BeB⁸⁺ at a bond length of 1.5: a lower bound from the local energy, built term by term

An electron moves around two fixed nuclei on the z axis: A, of charge 5, at z = −0.75, and B, of charge 4, at z = 0.75. The boron nucleus is A, not B. The electron's distances are a from A and b from B. E is the ground-state energy. In atomic units, without the constant Coulomb energy between A and B,
  H = −∇²/2 + V, with V = −5/a − 4/b.
A large variational calculation gives E ≈ −15.1803 (computed), and the continuum starts at 0. The task is to prove a lower bound without a basis set.

The configurations are |a − b| ≤ 1.5 ≤ a + b. Let c = (a² + b² − 2.25)/(2ab), the cosine of the angle between the directions to A and B. The lowest state is unique and has no nodes, so it is a function of a and b. With Δ = ∇²,
  |∇a|² = 1, |∇b|² = 1, ∇a·∇b = c, Δa = 2/a, Δb = 2/b.

The local energy of φ = exp(−S) is
  W = Hφ/φ = V + ΔS/2 − |∇S|²/2.
For any state ψ of this form, integration by parts gives ⟨ψ|H − W|ψ⟩ = ∫|∇ψ − ψ∇φ/φ|²/2 ≥ 0, so E ≥ inf W (Barta's inequality). Here S must be finite inside the region. It may have cusps, but no kink across a surface, which would add a delta function to W. W is concave in the coefficients of S, so optimizing them is a convex problem with one constraint for each configuration, and only a few constraints are active. Adding a multiple of f to S changes W at the rate Δf/2 − ∇S·∇f. It can raise the best bound by at most its coefficient times the sum of these rates, weighted by the active constraints' Lagrange multipliers. Limits are for ε → 0⁺. Where W diverges, the constraint is that its leading coefficient is not negative, and the rates are those of that coefficient. The rates use the printed coefficients. Multipliers and optimized values are only computed. The multipliers add up to 1, apart from those where W diverges, and negligible ones are left out. “Proved” means that W ≥ the bound, with its denominators cleared, was verified rigorously for all configurations by Bernstein subdivision. Proved bounds are rounded down, and the gaps and their percentages come from the bounds and E as printed.

Start with S = αa + βb, for which
  W = (α − 5)/a + (β − 4)/b − α²/2 − β²/2 − αβc.
With β = 4 and α = 5, E ≥ −41 is proved, which leaves a gap of 26 to the computed E.
At the optimum, the active constraints are:
  (1) a = 0.2, b = 1.7 (on the axis, on the side of A): W = −α²/2 − αβ − β²/2 + 5α + 10β/17 − 465/17, multiplier 1
  (2) a = 1.5 + ε, b = ε (at B): εW → β − 4, multiplier 8.4
  (3) a = ε, b = 1.5 + ε (at A): εW → α − 5, multiplier 4
Constraint (1) lies on a = b − 1.5, where
  W = (β − 4)/b − (α + β)²/2 + 2(α − 5)/(2b − 3).

Each new term comes from a scan of simple ones, with constants sized from the variational wave function. Every candidate in turn is added, with all the coefficients roughly optimized, and one is picked by how much of the gap it closes, with a penalty for a long Δf. The other candidates shown are sampled afterwards, favouring those that gain, but leaving out any that beat it or nearly tie. Pairs of the candidates shown are tried too, though some may be skipped. A pair is kept only if it looks clearly better than those tried that include the term picked and have no tiny coefficient. The search also tries dropping a term that it added earlier, or changing any constant in it. These tries are reported only when they are adopted.

Round 1. About 20 candidates are tried for a term γf, including these:
  f = a²/(1 + a), Δf = 6/(1 + a) − 6a/(1 + a)² + 2a²/(1 + a)³.
  f = (a − b)⁴, Δf = 8(a − b)³/a − 8(a − b)³/b + 24(1 − c)(a − b)².
  f = ab, Δf = 2a/b + 2b/a + 2c. It makes ε²W → −2γ² at a = 1/ε + 1.5, b = 1/ε, so γ = 0.
  f = ln(2.5 − a + b), Δf = −2/(a(2.5 − a + b)) + 2/(b(2.5 − a + b)) + 2(c − 1)/(2.5 − a + b)².
  f = ab/(a + b), Δf = −(9ab − 4a⁴ − 4a³b − 4ab³ − 4b⁴)/(2ab(a + b)³).
With all the coefficients optimized again:
  f | rates at (1), (2), (3) | weighted sum | best γ | bound
  a²/(1 + a) | −0.64, 0, 0 | −0.64 | no gain (meaning under about 1% of what is left to gain)
  (a − b)⁴ | −60, −14, −14 | −230 | −0.15 | −18.1
  ln(2.5 − a + b) | −1.1, 1, −0.25 | 6.3 | 6.8 | −15.8
  ab/(a + b) | −3.6, 1, 1 | 8.8 | 4.8 | −17.5
Keep ln(2.5 − a + b), so that S = αa + βb + γ ln(2.5 − a + b).
With γ = 7, β = −1.56 and α = 6.77, E ≥ −15.78 is proved, which leaves a gap of 0.60.
At the optimum, the active constraints are:
  (1) a = 1.49, b = 0.21 (on the side of B): multiplier 0.85
  (2) a = 0.12, b = 1.592 (on the side of A): multiplier 0.15

Round 2. About 19 candidates are tried for a term δf, including these:
  f = b²/(1 + b²), Δf = −2(b² − 3)/(1 + b²)³.
  f = a²/(0.3 + a²), Δf = 6/(0.3 + a²) − 14a²/(0.3 + a²)² + 8a⁴/(0.3 + a²)³.
  f = ln(a + b), Δf = 2/(a(a + b)) + 2/(b(a + b)) − 2(1 + c)/(a + b)².
  f = (a − b)⁴.
  f = ab/(a + b).
  f = a²/(1 + a).
  f = ab. It makes ε²W → −2δ² at a = 1/ε + 1.5, b = 1/ε, so δ = 0.
With all the coefficients optimized again:
  f | rates at (1), (2) | weighted sum | best δ | bound
  b²/(1 + b²) | 0.98, −1.0 | 0.68 | 0.16 | −15.68
  a²/(0.3 + a²) | −0.18, 4.8 | 0.57 | 0.030 | −15.75
  ln(a + b) | −0.29, −0.80 | −0.37 | −0.18 | −15.70
  (a − b)⁴ | 10.7, −79.3 | −2.8 | −0.0041 | −15.76
  ab/(a + b) | −0.034, 2.3 | 0.32 | 0.31 | −15.70
  a²/(1 + a) | −0.32, 1.4 | −0.062 | no gain
Some of their pairs, including the one that looked best, as δf + ηg:
  f | g | best δ, η | bound
  ab/(a + b) | a²/(1 + a) | 0.42, 0.10 | −15.69
  b²/(1 + b²) | ab/(a + b) | 0.19, 0.11 | −15.64
  a²/(0.3 + a²) | (a − b)⁴ | 0.034, −0.0057 | −15.74
  ln(a + b) | ab/(a + b) | −0.32, 0.34 | −15.58
Keep ln(a + b) and ab/(a + b), so that S = αa + βb + γ ln(2.5 − a + b) + δ ln(a + b) + ηab/(a + b).
With η = 0.34, δ = −0.3, γ = 6.4, β = −1.3 and α = 6.56, E ≥ −15.59 is proved, which leaves a gap of 0.41.

So far, S = 6.56a − 1.3b + 6.4 ln(2.5 − a + b) − 0.3 ln(a + b) + 0.34ab/(a + b)
gives E ≥ −15.59. The gap is 1.6% of the first one, and 2.7% of the binding energy. Optimized, all the terms give −15.58, and leaving out one that was added earlier would give:
  without ln(2.5 − a + b): −17.5
  without ln(a + b): −15.70

The search went further. Those steps are left out, as each gained little or was not proved, but they did lead to a better bound. The best one proved is E ≥ −15.49, which leaves a gap of 0.31, and comes from
  S = 6.666a − 1.71b + 6.8 ln(2.5 − a + b) − 0.2 ln(a + b) + 0.46ab/(a + b) + 0.014(a − b)⁴ + 0.2b²/(1 + b²).